Raising a lower bound with batches of operators: two empty orbitals and three lone pairs of protonated hydrogen cyanide with its C–N bond stretched to 2.35 Å

Protonated hydrogen cyanide (CH₂N⁺, SMILES C#[NH+]), with its C–N bond stretched from 1.13 to 2.35 Å. It lies along z. We keep 6 electrons in 5 localized RHF/6-31G orbitals, and freeze the other 8. Filled in the mean field: 1 = sp(C), 2 = px(N), 3 = py(N). Empty: 4 = px(C), 5 = py(C).

Let a_p and b_p remove an up and a down electron from orbital p, and E_pq = a_p†a_q + b_p†b_q. Then H = Σ h_pq E_pq + ½ Σ (pq|rs) (E_pq E_rs − δ_qr E_ps) is defined by these rounded integrals, with h_pq = h_qp and (pq|rs) = (qp|rs) = (rs|pq). Any others are set to zero. That can drop small repulsion integrals, apart from their mean field, which we add to h. With that and the rounding, this H is only a model of the active space. Energies are in millihartree.
h11 = −2747, h22 = −2830, h33 = −2830, h44 = −2280, h55 = −2280, h24 = 176, h35 = 176
(11|11) = 640, (11|22) = 292, (11|33) = 292, (11|44) = 531, (11|55) = 531, (22|22) = 599, (22|33) = 542, (22|44) = 270, (22|55) = 260, (33|33) = 599, (33|44) = 260, (33|55) = 270, (44|44) = 561, (44|55) = 506, (55|55) = 561
(12|12) = 10, (13|13) = 10, (14|14) = 82, (15|15) = 82, (23|23) = 29, (24|24) = 56, (25|25) = 4, (34|34) = 4, (35|35) = 56, (45|45) = 28
(11|24) = 65, (11|35) = 65, (22|24) = −107, (22|35) = −92, (33|24) = −92, (33|35) = −107, (44|24) = 77, (44|35) = 65, (55|24) = 65, (55|35) = 77
(12|14) = 24, (13|15) = 24, (23|25) = −8, (23|34) = −8, (23|45) = 5, (24|35) = 47, (25|34) = 4, (25|45) = 6, (34|45) = 6

E₀ is the lowest energy of this finite-basis H for N↑ = 3 up and N↓ = 3 down electrons. Write u_p = a_p†a_p and d_p = b_p†b_p for the occupations. ⟨H⟩ is linear in the moments, the expectation values of normal-ordered products, which make up the reduced density matrices (RDMs). As H is real, we can take the state to be real, so that a product and its adjoint have the same moment. We also average every state over exchanging up and down, so that ⟨d1⟩ = ⟨u1⟩ and so on. Minimizing ⟨H⟩ over all values of the moments that meet a chosen set of necessary conditions is a semidefinite program, and gives a lower bound (the variational 2-RDM method, or bootstrap).

The N-representability conditions that we impose are:
- Sum rules: ⟨(N↑ − 3)X⟩ = ⟨(N↓ − 3)X⟩ = 0, where X is 1, a_p†a_q or b_p†b_q.
- The square O†O has ⟨O†O⟩ ≥ 0 for every real combination O of the operators in a chosen basis, so that their moment matrix ⟨A†B⟩ is positive semidefinite. It has a block for each way of changing N↑ and N↓, up to exchanging them: a†a (with b†b and 1), a†b, aa, ba, a†a†, a†b†, a and a†. Complete blocks give the P (pair), Q (hole pair) and G (particle–hole) conditions.

For a cubic operator O, the three-body terms cancel in the anticommutator {O†, O} = O†O + OO†, which we take as its square. So ⟨{O†, O}⟩ ≥ 0 is one more condition on the same moments (Erdahl). Cubic operators in the basis get blocks of their own, with entries ⟨{A†, B}⟩. The blocks are a†aa (with b†ba) and b†aa, which if complete give the T2 condition, and aaa and baa, which give T1.

This H is small enough to diagonalize, so we do that first. To make a trial state, we take the main kets of the exact lowest state, and optimize and round their amplitudes. This trial state, which we don't normalize, gives an upper bound. In its kets, pq creates the singlet pair a_p†b_q† + a_q†b_p†, and pp creates a_p†b_p†.
ψ = 500|11 22 33⟩ + 129|11 22 35⟩ + 129|11 24 33⟩ − 93|11 22 55⟩ − 93|11 33 44⟩ − 89|11 24 35⟩ − 52|22 33 44⟩ − 52|22 33 55⟩ + 35|11 24 55⟩ + 35|11 35 44⟩ − 21|22 35 44⟩ − 21|24 33 55⟩ + 13|22 44 55⟩ + 13|33 44 55⟩ − 11|11 44 55⟩
Its energy is U ≈ −10640.890, and its correlation energy, counted from its first ket, is 71. The orbitals hold 1.96, 1.76, 1.76, 0.26 and 0.26 electrons. By the gap we mean U minus the lower bound, and by a gain or loss a rise or fall of the lower bound. We also use E₀ to judge our progress and decide when to stop.

We start with every linear and quadratic operator in the basis. The bound is then −10644.26.

For a large molecule, one solve for each operator is too slow, so here we add batches of up to 7. A candidate is an operator or small group that would give its block a negative eigenvalue at the minimizer, and its square is that of the lowest eigenvector. In each round we shortlist up to 80 candidates, by cheap estimates that use ψ. Choices are made before rounding, and ties or very near ties are broken arbitrarily. Gains, losses and computed bounds follow from the rounded gaps, so a very small gain or loss shows as zero. Moments, matrix entries, weights and other diagnostics are each rounded from unrounded values, so they can disagree in the last digits, or show as zero when small. Numbers are computed in floating point unless they are called proved. Proved bounds are rounded outwards, and the windows between them come from the printed numbers, as do percentages. By the minimizer we mean the optimal moments, taken near their analytic centre if they aren't unique.

If a square averages to −v at the minimizer, forcing it up to zero should raise the bound by about kv²/2, where k is its stiffness. A new operator often gains more than that, since it allows other squares too. One extra solve gives the stiffness of every square: 1/k = gᵀ(∇²Φ)⁻¹g, where g is the gradient of that average with respect to the independent moments, and Φ = −μ Σ log det is the interior-point solver's barrier, summed over the blocks and scalar inequalities, at the central path's point with μ = gap/200.

Candidates can overlap, if they push the minimizer the same way. With C_ij = g_iᵀ(∇²Φ)⁻¹g_j, the overlap of two is C_ij/√(C_ii C_jj), and a batch's joint estimate is the maximum of w·v − wᵀCw/2 over weights w ≥ 0. We fill batches in several ways: by violation per operator, by estimate per operator, by whatever adds most to the joint estimate per operator, and by estimate within each of the two most promising blocks, if that gives a full batch that is new. We then solve again for each batch and keep the best. The gains of single candidates and pairs are shown only for comparison, and the pairs are mostly those with the lowest and highest overlaps.

The dual solution is a certificate: it writes ⟨H⟩ as the bound plus nonnegative terms, such as weighted squares. A term's slack is its value in ψ, so the slacks add up to the gap and show where the bound, or ψ, falls short. In a tight certificate, an operator's square can therefore have a large weight only if the operator nearly annihilates ψ. A certificate's split into squares isn't unique, so squares that we quote in different places can come from different splits.

Round 1. The gap is 3.37.
Terms with most slack, taking at most one from each block: the square of a1†a4 + b1†b4 + 0.18 a1†a2 + 0.18 b1†b2 + … with weight 74 has 0.7; the square of a1†b1† + 0.15 a4†b4† + 0.15 a5†b5† + 0.07 a2†b4† + … with weight 358 has 0.6.
The candidates in any of the batches:
add | lowest eigenvector of the enlarged matrix | eigenvalue −v | eigenvector's square in ψ | k | kv²/2 | gain
u1a5, b1†b5a1, d1a5 | 0.8 b1†b5a1 − 0.5 u1a5 + 0.5 d1a5 | −0.0088 | 0 | 17000 | 0.66 | 0.55
b1†a2a1, b1†a4a1, b4†a4a2 | 0.8 b1†a2a1 + 0.4 b4†a4a2 − 0.4 b1†a4a1 | −0.0062 | 0 | 12000 | 0.23 | 0.23
b1†a3a1 | b1†a3a1 | −0.0024 | 0 | 5500 | 0.02 | 0.01
b1a2a1, b4a4a2 | b4a4a2 − 0.1 b1a2a1 | −0.0048 | 0.0016 | 3300 | 0.04 | 0.04
b2a4a1, b4a4a1, b3a5a1, b5a5a1 | 0.6 b4a4a1 − 0.6 b5a5a1 + 0.3 b2a4a1 − 0.3 b3a5a1 | −0.0062 | 0.0020 | 20000 | 0.38 | 0.27
b1a5a2, b1a5a4 | 0.9 b1a5a4 + 0.5 b1a5a2 | −0.0049 | 0.0017 | 4600 | 0.06 | 0.04
Some pairs of them:
one | other | overlap | gain from both
u1a5, b1†b5a1, d1a5 | b2a4a1, b4a4a1, b3a5a1, b5a5a1 | 0.43 | 0.65
b1†a2a1, b1†a4a1, b4†a4a2 | b1†a3a1 | −0.38 | 0.35
b1†a2a1, b1†a4a1, b4†a4a2 | b1a5a2, b1a5a4 | 0.35 | 0.23
b1†a3a1 | b1a5a2, b1a5a4 | 0.62 | 0.04
The batches:
filled by | candidates | sum of estimates | joint estimate | gain
most violated | u1a5, b1†b5a1, d1a5; b1a5a2, b1a5a4; b1a2a1, b4a4a2 | 0.76 | 0.66 | 0.64
highest estimates | u1a5, b1†b5a1, d1a5; b2a4a1, b4a4a1, b3a5a1, b5a5a1 | 1.04 | 0.73 | 0.65
best joint estimate | u1a5, b1†b5a1, d1a5; b1†a2a1, b1†a4a1, b4†a4a2; b1†a3a1 | 0.91 | 0.89 | 0.90
We keep u1a5, b1†b5a1, d1a5, b1†a2a1, b1†a3a1, b1†a4a1 and b4†a4a2. To see why u1a5 and d1a5 go together, note that (u1a5)†|11 22 33⟩ = (d1a5)†|11 22 33⟩. So this ket of ψ is annihilated by the adjoint of u1a5 − d1a5. Its square averages to 0 in ψ, against 1.0 for u1a5 alone. The new certificate has u1a5 in the square of b1†b5a1 − 0.93 u1a5 + 0.93 d1a5, with weight 41, and its cross terms with u1a5 supply 76 of the coefficient 164 of ⟨a1†b5†b1a5⟩ in ⟨H⟩.

Round 2. The gap is 2.466.
Slack in each block or other part of the certificate, leaving out any that rounds to zero: a†a 0.81, a†b 0.20, ba 0.85, a†b† 0.61.
The candidates in any of the batches:
add | eigenvector | −v | in ψ | k | kv²/2 | gain
u1a4, b1†b4a1, d1a4 | 0.7 b1†b4a1 − 0.5 u1a4 + 0.5 d1a4 | −0.0060 | 0 | 14000 | 0.25 | 0.388
b1†b3a1 | 0.6 b1†b3a1 − 0.5 u1a5 + 0.5 d1a5 + 0.4 b1†b5a1 | −0.0057 | 0 | 16000 | 0.26 | 0.256
b3†b5a5 | 0.6 b1†b5a1 − 0.6 u1a5 + 0.6 d1a5 − 0.006 b3†b5a5 | −0.000032 | 0.000032 | 1000000 | 0.001 | 0.003
b4†b5a4 | 0.6 b1†b5a1 − 0.6 u1a5 + 0.6 d1a5 − 0.03 b4†b5a4 | −0.00010 | 0.000082 | 920000 | 0.005 | 0.011
d5a3 | 0.6 b1†b5a1 − 0.6 u1a5 + 0.6 d1a5 − 0.022 d5a3 | −0.000066 | 0.000064 | 970000 | 0.002 | 0.007
b1†a5a1 | 0.7 b1†a3a1 − 0.7 b1†a5a1 | −0.0033 | 0 | 18000 | 0.10 | 0.114
b2†a4a2 | 0.9 b1†a2a1 + 0.4 b4†a4a2 + 0.3 b2†a4a2 − 0.2 b1†a4a1 | −0.00012 | 0 | 95000 | 0.001 | 0.002
b3†a3a2 | 0.9 b1†a2a1 + 0.4 b4†a4a2 − 0.3 b1†a4a1 − 0.023 b3†a3a2 | −0.000051 | 0.000049 | 580000 | 0.001 | 0.004
b3†a5a3 | 0.9 b1†a3a1 + 0.4 b3†a5a3 | −0.0023 | 0 | 30000 | 0.079 | 0.143
b4†a4a3 | b1†a3a1 + 0.06 b4†a4a3 | −0.00030 | 0.00027 | 180000 | 0.008 | 0.015
b4†a5a3 | 0.9 b1†a2a1 + 0.4 b4†a4a2 − 0.3 b1†a4a1 + 0.2 b4†a5a3 | −0.00012 | 0.00026 | 300000 | 0.002 | 0.007
b5†a5a3 | b1†a3a1 + 0.2 b5†a5a3 | −0.00040 | 0 | 200000 | 0.016 | 0.022
b1a2a1, b4a4a2 | b4a4a2 − 0.1 b1a2a1 | −0.0028 | 0.0015 | 8900 | 0.035 | 0.054
b1a3a1, b5a5a3 | b5a5a3 − 0.1 b1a3a1 | −0.0047 | 0.0015 | 3400 | 0.038 | 0.064
Some pairs of them:
one | other | overlap | gain from both
u1a4, b1†b4a1, d1a4 | b1a3a1, b5a5a3 | −0.41 | 0.541
b3†b5a5 | b4†b5a4 | 0.94 | 0.014
b3†b5a5 | d5a3 | 0.99 | 0.009
b2†a4a2 | b4†a5a3 | 0.28 | 0.009
The batches:
filled by | candidates | sum of estimates | joint estimate | gain
most violated | b1†b3a1; b1†a5a1; b1a3a1, b5a5a3; b3†a5a3; b1a2a1, b4a4a2 | 0.512 | 0.28 | 0.398
highest estimates | b1†b3a1; b1†a5a1; u1a4, b1†b4a1, d1a4; b3†a5a3; b5†a5a3 | 0.705 | 0.56 | 0.531
best joint estimate | b1†b3a1; u1a4, b1†b4a1, d1a4; b1a3a1, b5a5a3; b2†a4a2 | 0.549 | 0.63 | 0.601
block a†aa only | b1†b3a1; u1a4, b1†b4a1, d1a4; b4†b5a4; d5a3; b3†b5a5 | 0.518 | 0.54 | 0.530
block b†aa only | b1†a5a1; b3†a5a3; b5†a5a3; b4†a4a3; b4†a5a3; b3†a3a2; b2†a4a2 | 0.207 | 0.15 | 0.256
We keep u1a4, b1†b3a1, b1†b4a1, d1a4, b2†a4a2, b1a3a1 and b5a5a3. Note that (u1a4)†|11 22 33⟩ = (d1a4)†|11 22 33⟩. So this ket of ψ is annihilated by the adjoint of u1a4 − d1a4. Its square averages to 0 in ψ, against 1.0 for u1a4 alone. The new certificate has u1a4 in the square of b1†b4a1 − 0.68 u1a4 + 0.68 d1a4, with weight 65, and its cross terms with u1a4 supply 88 of the coefficient 164 of ⟨a1†b4†b1a4⟩ in ⟨H⟩.

Round 3. The gap is 1.865.
Terms with most slack: the square of u2 + d2 + 0.96 u3 − 2.97 + … with weight 28 has 0.50; the square of a1†b1† + 0.14 a4†b4† + 0.14 a5†b5† + 0.04 a3†b5† + … with weight 528 has 0.36; the square of b5a4 + b4a5 + 0.25 b4a3 + 0.25 b3a4 + … with weight 25 has 0.32.
The candidates in any of the batches:
add | eigenvector | −v | in ψ | k | kv²/2 | gain
b1†b2a1 | 0.7 b1†b2a1 − 0.5 u1a4 + 0.5 d1a4 + 0.3 b1†b4a1 | −0.00016 | 0 | 33000 | <0.001 | 0.003
b1†a5a4, b2†a3a1, b4†a5a1 | 0.7 b4†a5a1 + 0.7 b2†a3a1 − 0.09 b1†a5a4 | −0.0022 | 0.00030 | 9300 | 0.023 | 0.074
b2†a5a3 | 0.9 b1†a2a1 + 0.4 b2†a4a2 − 0.2 b1†a4a1 + 0.1 b2†a5a3 + … | −0.000025 | 0.000030 | 220000 | <0.001 | 0.002
b4†a5a3, b5†a5a2, b5†a4a3 | 0.5 b5†a5a2 + 0.5 b5†a4a3 + 0.5 b4†a5a3 − 0.4 b4†a4a2 + … | −0.00075 | 0.000022 | 17000 | 0.005 | 0.010
b1a2a1, b4a4a2 | b4a4a2 − 0.1 b1a2a1 | −0.0033 | 0.0014 | 11000 | 0.060 | 0.101
b5a4a2, b4a5a2, b4a4a3 | 0.5 b4a4a3 + 0.5 b4a5a2 + 0.5 b5a4a2 + 0.4 b5a5a3 + … | −0.0029 | 0.0015 | 16000 | 0.067 | 0.161
b4a4a3, b2a5a4 | 0.6 b2a5a4 + 0.6 b4a4a3 + 0.5 b5a5a3 − 0.1 b1a3a1 | −0.0020 | 0.0014 | 7200 | 0.014 | 0.049
b3a5a3 | b5a5a3 − 0.1 b1a3a1 + 0.019 b3a5a3 | −0.0000045 | 0.0015 | 56000 | <0.001 | 0.001
b2a5a4 | b5a5a3 − 0.1 b1a3a1 + 0.005 b2a5a4 | −0.0000027 | 0.0014 | 56000 | <0.001 | 0.001
Some pairs of them:
one | other | overlap | gain from both
b1†a5a4, b2†a3a1, b4†a5a1 | b1a2a1, b4a4a2 | 0.62 | 0.101
b2†a5a3 | b1a2a1, b4a4a2 | 0.07 | 0.101
b4†a5a3, b5†a5a2, b5†a4a3 | b4a4a3, b2a5a4 | −0.24 | 0.064
b3a5a3 | b2a5a4 | 1.00 | 0.001
The batches:
filled by | candidates | sum of estimates | joint estimate | gain
most violated | b1a2a1, b4a4a2; b4a4a3, b2a5a4; b1†a5a4, b2†a3a1, b4†a5a1 | 0.097 | 0.069 | 0.113
highest estimates | b1a2a1, b4a4a2; b5a4a2, b4a5a2, b4a4a3; b1†b2a1; b2†a5a3 | 0.127 | 0.12 | 0.217
best joint estimate | b1a2a1, b4a4a2; b5a4a2, b4a5a2, b4a4a3; b1†b2a1; b2†a5a3 | 0.127 | 0.12 | 0.217
block baa only | b1a2a1, b4a4a2; b5a4a2, b4a5a2, b4a4a3; b3a5a3; b2a5a4 | 0.127 | 0.12 | 0.223
block b†aa only | b1†a5a4, b2†a3a1, b4†a5a1; b4†a5a3, b5†a5a2, b5†a4a3; b2†a5a3 | 0.028 | 0.022 | 0.080
We keep b1a2a1, b4a4a2, b5a4a2, b4a5a2, b4a4a3, b3a5a3 and b2a5a4. Note that b4a4a2|22 33 44⟩ = −b1a2a1|11 22 33⟩. These kets have amplitudes −52 and 500 in ψ, so they cancel in b4a4a2 − 0.1 b1a2a1. Its square averages to 0.0013 in ψ, against 0.010 for b4a4a2 alone. The new certificate has b1a2a1 in the square of b4a4a2 − 0.11 b1a2a1, with weight 33.

With 21 operators added, the bound is −10642.532 and the gap is 1.642. We stop here, because none of the batches that we try next would close even a twentieth of the gap.

To judge what completing one block would gain, we can add up kv²/2 over the negative eigenvectors that it would have at the last minimizer:
block | lowest eigenvalue | Σ kv²/2 | gain
a†aa | −0.012 | 0.78 | 0.961
b†aa | −0.00085 | 0.008 | 0.016
aaa | 0 | 0 | 0.000
baa | −0.0020 | 0.19 | 0.177
Completing every cubic block would leave a gap of 0.227.

Call an orbital full if it holds over 1.5 electrons in ψ, empty if under 0.5, and otherwise half-full. This is what the bound loses when a whole class of operators is taken out of the basis, leaving aside the constant and any linear operators:
takes electrons from | puts them into | operators | loss
empty, full | full | 8 | 1.149
full, full | full | 3 | 0.026
empty, full | empty | 1 | 0.000
full, full, full | – | 2 | 0.267
empty, empty, full | – | 6 | 0.293
empty, full, full | – | 1 | 0.003

The sum-of-squares certificate for the conditions that we chose, rounded to rational numbers and verified in exact arithmetic, proves E₀ ≥ −10642.533. These are some of its main squares:
weight | operator | slack
81 | b1†b4a1 − 0.59 u1a4 + 0.59 d1a4 | 0
67 | b1†b5a1 − 0.68 u1a5 + 0.68 d1a5 + 0.29 b1†b3a1 | 0
48 | b5a5a3 + 0.23 b4a5a2 + 0.22 b4a4a3 − 0.14 b1a3a1 + … | 0.08
23 | b4a4a3 + 0.98 b4a5a2 + 0.85 b5a4a2 − 0.11 b1a3a1 + … | 0.09
2.7 | u1a5 − d1a5 | 0
2.7 | u1a4 − d1a4 | 0
Note that (d1a4)†|11 22 33⟩ = (u1a4)†|11 22 33⟩. So this ket of ψ is annihilated by the adjoint of d1a4 − u1a4. Its square averages to 0 in ψ, against 1.0 for d1a4 alone.

With the trial state, we have proved −10642.533 ≤ E₀ ≤ −10640.890, a window of 1.643, or 2.3% of ψ's correlation energy. Our earlier diagonalization gave E₀ ≈ −10640.913, so the lower bound is off by 1.620 and the upper by 0.023.